# A lower bound for every wave function made of electron pairs in fixed orbitals: 8 electrons in 8 orbitals of vinylsilane

Vinylsilane (C₂H₆Si, SMILES C=C[SiH3], with its heavy atoms numbered from the left). Bond lengths in Å: C1–C2 1.32; C2–Si 1.88; Si–H7 1.47; Si–H8 1.46. We keep 8 electrons in 8 localized RHF/6-31G* orbitals, and freeze the other 24. Filled in the mean field: 1 = σ(C2–Si), 2 = σ(Si–H8), 3 = σ(Si–H7), 4 = π(C1–C2). Empty: 5 = π*(C1–C2), 6 = σ*(C2–Si), 7 = σ*(Si–H8), 8 = σ*(Si–H7). Only h_pp and the Coulomb and exchange integrals are kept, as no others matter below.

H = Σ h_pq E_pq + ½ Σ (pq|rs) (E_pq E_rs − δ_qr E_ps), where E_pq = a†_p↑ a_q↑ + a†_p↓ a_q↓. It is defined by these rounded integrals, in units of 5 millihartree, with h_pq = h_qp and (pq|rs) = (qp|rs) = (rs|pq). Any others are zero.
h11 = −604, h22 = −517, h33 = −513, h44 = −456, h55 = −402, h66 = −442, h77 = −398, h88 = −395
(11|11) = 124, (11|22) = 54, (11|33) = 54, (11|44) = 74, (11|55) = 78, (11|66) = 95, (11|77) = 60, (11|88) = 60, (22|22) = 118, (22|33) = 54, (22|44) = 38, (22|55) = 37, (22|66) = 59, (22|77) = 99, (22|88) = 59, (33|33) = 118, (33|44) = 36, (33|55) = 36, (33|66) = 59, (33|77) = 59, (33|88) = 99, (44|44) = 89, (44|55) = 92, (44|66) = 61, (44|77) = 40, (44|88) = 40, (55|55) = 101, (55|66) = 65, (55|77) = 40, (55|88) = 40, (66|66) = 84, (66|77) = 63, (66|88) = 63, (77|77) = 93, (77|88) = 63, (88|88) = 93
(12|12) = 1, (13|13) = 1, (14|14) = 4, (15|15) = 5, (16|16) = 20, (17|17) = 3, (18|18) = 3, (23|23) = 1, (26|26) = 3, (27|27) = 23, (28|28) = 3, (36|36) = 3, (37|37) = 3, (38|38) = 23, (45|45) = 27, (46|46) = 2, (48|48) = 1, (56|56) = 3, (58|58) = 1, (67|67) = 5, (68|68) = 5, (78|78) = 4

Proved bounds are rounded outwards, the gaps between them come from the printed numbers, and a number after “at most” is rounded up. Means, estimates and other approximate numbers below are rounded one at a time, so a list of them can miss its exact total in the last digit, and one that shows as zero may just be small.

Let E be the lowest energy of 8 electrons among states in which each of these orbitals is either empty or doubly occupied (seniority zero). They include perfect pairing, the antisymmetrized geminal power and pair coupled cluster in these orbitals, so a lower bound on E limits the expectation value of H in any of those wave functions.

## Pairs as hard-core bosons

Let b_p = a_p↓ a_p↑ and N_p = b_p†b_p, which is 0 or 1. The b of different orbitals commute, and b_p b_p† = 1 − N_p. On these states
H = Σ_p (2 h_pp + (pp|pp)) N_p + Σ_{p<q} (4 (pp|qq) − 2 K_pq) N_p N_q + Σ_{p<q} K_pq (b_p†b_q + b_q†b_p),
with K_pq = (pq|pq). Count departures from the mean-field state Φ by x_i = 1 − N_i for its filled orbitals and x_a = N_a for its empty ones. Then the first two sums are
D = −2505 + 368 x1 + 336 x2 + 336 x3 + 239 x4 + 205 x5 + 240 x6 + 271 x7 + 275 x8 + 214 x1x2 + 214 x1x3 + 288 x1x4 − 302 x1x5 − 340 x1x6 − 234 x1x7 − 234 x1x8 + 214 x2x3 + 152 x2x4 − 148 x2x5 − 230 x2x6 − 350 x2x7 − 230 x2x8 + 144 x3x4 − 144 x3x5 − 230 x3x6 − 230 x3x7 − 350 x3x8 − 314 x4x5 − 240 x4x6 − 160 x4x7 − 158 x4x8 + 254 x5x6 + 160 x5x7 + 158 x5x8 + 242 x6x7 + 242 x6x8 + 244 x7x8

## A trial state

Moving a pair from i to a raises D by some Δ. If that were the only excitation, it would have the amplitude −t, with t = K/(Δ/2 + √(Δ²/4 + K²)), and would lower the energy by K t. These are the main ones. Of the 13 excitations with a nonzero K, we keep only the ten with the largest t.

| i → a | K | Δ | t | K t |
| --- | --- | --- | --- | --- |
| 1 → 5 | 5 | 271 | 0.018 | 0.09 |
| 1 → 6 | 20 | 268 | 0.074 | 1.48 |
| 2 → 6 | 3 | 346 | 0.009 | 0.03 |
| 2 → 7 | 23 | 257 | 0.0888 | 2.04 |
| 2 → 8 | 3 | 381 | 0.008 | 0.02 |
| 3 → 6 | 3 | 346 | 0.009 | 0.03 |
| 3 → 7 | 3 | 377 | 0.008 | 0.02 |
| 3 → 8 | 23 | 261 | 0.0874 | 2.01 |
| 4 → 5 | 27 | 130 | 0.1994 | 5.38 |
| 4 → 6 | 2 | 239 | 0.008 | 0.02 |

Tuning the amplitudes numerically for the lowest energy gives
ψ = exp(−0.01 b5†b1 − 0.07 b6†b1 − 0.01 b6†b2 − 0.09 b7†b2 − 0.01 b8†b2 − 0.01 b6†b3 − 0.01 b7†b3 − 0.09 b8†b3 − 0.2 b5†b4) Φ.
Summing exactly over its 42 configurations gives ⟨x⟩ ≈ (0.005, 0.008, 0.008, 0.038, 0.039, 0.005, 0.008, 0.008). D has the mean −2494.36 and the hops −21.65, both rounded up, so E ≤ −2516.01.

## A nearly linear bound on D

The squares will need a positive multiple of each x, so first get rid of most of D's products. They are large, but they are nearly those of the square of the total charge. With y_i = −x_i and y_a = x_a, the sum Σ y is zero, so we may subtract (Σ λ_p y_p)(Σ y). That takes λ_p + λ_q from the coefficient of each y_p y_q, and λ_p from that of x_p, as x² = x. If every y_p y_q had the same coefficient, taking each λ to be half of it would remove them all. In general we tune the λ numerically for the best final bound, together with the bounds on the products that remain. That tuning allows the square of any combination of the b, or of the b†, and not only the simpler squares in the next section. Tuning the λ, with general squares and nothing rounded, reaches a lower bound of about −2518.71 (computed, not proved). With
λ = (148, 80, 72, 72, 72, 158, 88, 86),
D = −2505 + 220 x1 + 256 x2 + 264 x3 + 167 x4 + 133 x5 + 82 x6 + 183 x7 + 189 x8 − 14 x1x2 − 6 x1x3 + 68 x1x4 − 82 x1x5 − 34 x1x6 + 2 x1x7 + 62 x2x3 + 4 x2x5 + 8 x2x6 − 182 x2x7 − 64 x2x8 − 70 x3x7 − 192 x3x8 − 170 x4x5 − 10 x4x6 + 24 x5x6 − 4 x6x7 − 2 x6x8 + 70 x7x8
Keep each positive product k_ia x_i x_a whose filled and empty orbitals are joined by a hop, and drop the other positive products. Bound each negative one by its own x, using x_p (1 − x_q) ≥ 0:
−14 x1x2 ≥ −5 x1 − 9 x2, −6 x1x3 ≥ −3 x1 − 3 x3, −82 x1x5 ≥ −82 x1, −34 x1x6 ≥ −17 x1 − 17 x6, −182 x2x7 ≥ −99 x2 − 83 x7, −64 x2x8 ≥ −30 x2 − 34 x8, −70 x3x7 ≥ −39 x3 − 31 x7, −192 x3x8 ≥ −105 x3 − 87 x8, −170 x4x5 ≥ −87 x4 − 83 x5, −10 x4x6 ≥ −10 x6, −4 x6x7 ≥ −4 x7, −2 x6x8 ≥ −2 x8
That leaves
D ≥ −2505 + 113 x1 + 118 x2 + 117 x3 + 80 x4 + 50 x5 + 55 x6 + 65 x7 + 66 x8 + 2 x1x7 + 8 x2x6

## Squares that vanish to first order

To first order in its amplitudes, a state like ψ is annihilated by B_i = b_i† + Σ_a t_ia b_a† and by B_a = b_a + Σ_i t_ia b_i. Subtract Σ z_p B_p†B_p from H. Subtract the square of b_i†b_a + t_ia too, with the weight k_ia, which uses up a kept product and costs k_ia t_ia². That removes the hop between i and a exactly if t_ia = K_ia/(z_i + z_a + k_ia). The squares of the B also contain z_p x_p + r_p (1 − x_p), where r_p = Σ_q z_q t_pq², which we round up, and the r are what lowers the bound. A hop c between two filled or two empty orbitals becomes a square when |c| (x_p + x_q) is added, so that is taken from the x too. The z should be as large as all this allows. Subtracting μ Σ y trades the filled orbitals' coefficients against the empty ones'. The numerically tuned value μ = −17 leaves room for
z = (92.3, 100.9, 99.9, 62.3, 66.4, 62.1, 75.6, 75.8)
B1 = b1† + (5/158.7) b5† + (20/154.4) b6† + (3/169.9) b7† + (3/168.1) b8†
B2 = b2† + (3/171) b6† + (23/176.5) b7† + (3/176.7) b8†
B3 = b3† + (3/162) b6† + (3/175.5) b7† + (23/175.7) b8†
B4 = b4† + (27/128.7) b5† + (2/124.4) b6† + (1/138.1) b8†
B5 = b5 + (5/158.7) b1 + (27/128.7) b4
B6 = b6 + (20/154.4) b1 + (3/171) b2 + (3/162) b3 + (2/124.4) b4
B7 = b7 + (3/169.9) b1 + (23/176.5) b2 + (3/175.5) b3
B8 = b8 + (3/168.1) b1 + (3/176.7) b2 + (23/175.7) b3 + (1/138.1) b4

The squares' cross terms also change the hops between two filled or two empty orbitals, to c = K_pq − Σ_s z_s t_ps t_qs. The table below adds up their unrounded sizes for each orbital, and rounds up. The c are about
0.66 for 1–2, 0.65 for 1–3, 3.42 for 1–4, 0.64 for 2–3, −0.03 for 2–4, −0.09 for 3–4, 2.41 for 5–6, −0.05 for 5–7, 0.85 for 5–8, 4.53 for 6–7, 4.51 for 6–8, 3.52 for 7–8

| orbital | coefficient of x, with μ | z | r | sizes of its leftover hops | what is left |
| --- | --- | --- | --- | --- | --- |
| 1 | 96 | 92.3 | 1.156 | 4.74 | 0.116 |
| 2 | 101 | 100.9 | 1.325 | 1.34 | 0.085 |
| 3 | 100 | 99.9 | 1.343 | 1.39 | 0.053 |
| 4 | 63 | 62.3 | 2.943 | 3.54 | 0.103 |
| 5 | 67 | 66.4 | 2.834 | 3.32 | 0.114 |
| 6 | 72 | 62.1 | 1.631 | 11.45 | 0.081 |
| 7 | 82 | 75.6 | 1.772 | 8.11 | 0.062 |
| 8 | 83 | 75.8 | 1.774 | 8.89 | 0.084 |

No leftover is negative. The terms k t² add up to at most 0.004. Hence E ≥ −2505 − 1.156 − 1.325 − 1.343 − 2.943 − 2.834 − 1.631 − 1.772 − 1.774 − 0.004 = −2519.782.

The lower bound is at most 3.78 below the upper bound. Evaluating each nonnegative part in ψ shows where that slack lies.

| part | slack |
| --- | --- |
| the squares for the filled orbitals | 0.81 |
| the squares for the empty orbitals | 0.59 |
| the squares for the leftover hops | 0.56 |
| the squares of the b_i†b_a + t | 0.00 |
| the products that were dropped or bounded | 1.79 |
| the leftover terms in x, and rounding | 0.02 |
| rounding of the total and of the rows above | 0.01 |

## Putting the other hops to work

A hop K between two filled or two empty orbitals was paid for by the plain square of b_p + b_q or its adjoint, which doesn't vanish on ψ. Use the square of B_p + B_q instead. It pays for part of the main hops as well, and should win back up to about K Σ_s (t_ps + t_qs)².

| hop | K | estimated gain |
| --- | --- | --- |
| 1–2 | 1 | 0.05 |
| 1–3 | 1 | 0.05 |
| 1–4 | 4 | 0.32 |
| 2–3 | 1 | 0.04 |
| 5–6 | 3 | 0.23 |
| 5–8 | 1 | 0.07 |
| 6–7 | 5 | 0.23 |
| 6–8 | 5 | 0.23 |
| 7–8 | 4 | 0.18 |

Do this for 1–2, 1–3, 1–4, 2–3, 5–6, 5–8, 6–7, 6–8 and 7–8. So subtract Σ Z_pq B_p†B_q, where the matrix Z has z on its diagonal and these K off it, and is positive definite. The amplitudes must now solve Σ_j Z_ij t_ja + Σ_b t_ib Z_ba + k_ia t_ia = K_ia, and r_p = Σ t_pq Z_qs t_sp. With μ = −15, take
z = (97.9, 103.5, 102.5, 67.1, 67.1, 70.2, 80.8, 81.7)
B1 = b1† + 0.0232 b5† + 0.1175 b6† + 0.0123 b7† + 0.0122 b8†
B2 = b2† − 0.0004 b5† + 0.012 b6† + 0.1241 b7† + 0.0125 b8†
B3 = b3† − 0.0011 b5† + 0.0127 b6† + 0.0126 b7† + 0.1241 b8†
B4 = b4† + 0.2003 b5† + 0.0066 b6† − 0.0007 b7† + 0.0048 b8†
B5 = b5 + 0.0232 b1 − 0.0004 b2 − 0.0011 b3 + 0.2003 b4
B6 = b6 + 0.1175 b1 + 0.012 b2 + 0.0127 b3 + 0.0066 b4
B7 = b7 + 0.0123 b1 + 0.1241 b2 + 0.0126 b3 − 0.0007 b4
B8 = b8 + 0.0122 b1 + 0.0125 b2 + 0.1241 b3 + 0.0048 b4

The squares' cross terms also change the hops between two filled or two empty orbitals, to c = K_pq − Z_pq − Σ t_ps Z_su t_uq. The table below adds up their unrounded sizes for each orbital, and rounds up. The c are about
−0.32 for 1–2, −0.33 for 1–3, −0.45 for 1–4, −0.34 for 2–3, −0.01 for 2–4, −0.08 for 3–4, −0.45 for 5–6, −0.02 for 5–7, −0.09 for 5–8, −0.33 for 6–7, −0.34 for 6–8, −0.35 for 7–8

| orbital | coefficient of x, with μ | z | r | sizes of its leftover hops | what is left |
| --- | --- | --- | --- | --- | --- |
| 1 | 98 | 97.9 | 1.077 | 1.11 | 0.067 |
| 2 | 103 | 103.5 | 1.297 | 0.69 | 0.107 |
| 3 | 102 | 102.5 | 1.312 | 0.76 | 0.052 |
| 4 | 65 | 67.1 | 2.708 | 0.54 | 0.068 |
| 5 | 65 | 67.1 | 2.782 | 0.57 | 0.112 |
| 6 | 70 | 70.2 | 1.399 | 1.12 | 0.079 |
| 7 | 80 | 80.8 | 1.632 | 0.71 | 0.122 |
| 8 | 81 | 81.7 | 1.618 | 0.79 | 0.128 |

No leftover is negative. Rounding the amplitudes leaves hops between filled and empty orbitals whose sizes add up to at most 0.078. The terms k t² add up to at most 0.002. Hence E ≥ −2505 − 1.077 − 1.297 − 1.312 − 2.708 − 2.782 − 1.399 − 1.632 − 1.618 − 0.078 − 0.002 = −2518.905.

The lower bound is at most 2.90 below the upper bound. Evaluating each nonnegative part in ψ shows where that slack lies.

| part | slack |
| --- | --- |
| the squares for the filled orbitals | 0.52 |
| the squares for the empty orbitals | 0.41 |
| the squares for the leftover hops | 0.07 |
| the squares of the b_i†b_a + t | 0.00 |
| the products that were dropped or bounded | 1.79 |
| the leftover terms in x, and rounding | 0.09 |
| rounding of the total and of the rows above | 0.02 |

## Testing a natural-orbital functional

Piris's functional PNOF7 prescribes the means of x_p x_q and b_p†b_q directly, without a wave function. Pair the orbitals as 1–6, 2–7, 3–8 and 4–5, and let φ_p = √(⟨x_p⟩(1 − ⟨x_p⟩)). The two orbitals of a pair are excited together, with ⟨b_i†b_a⟩ = −φ_i. Orbitals of different pairs are excited independently, and yet have ⟨b_p†b_q⟩ = −φ_p φ_q. With ⟨x⟩ = 0.009, 0.009, 0.009 and 0.042 for the pairs, which is near its minimum, and 0 for any other orbital, its energy is about −2516.99. That is above the proved bound, so this test doesn't rule these means out.

## Result

So, rounding outwards, −2518.91 ≤ E ≤ −2516.01 is proved for this Hamiltonian. The window is 2.90 wide (about 14 millihartree), against the 11.01 by which the upper bound lies below the mean-field determinant. Diagonalizing in floating point gives E ≈ −2516.08, which isn't part of the proof.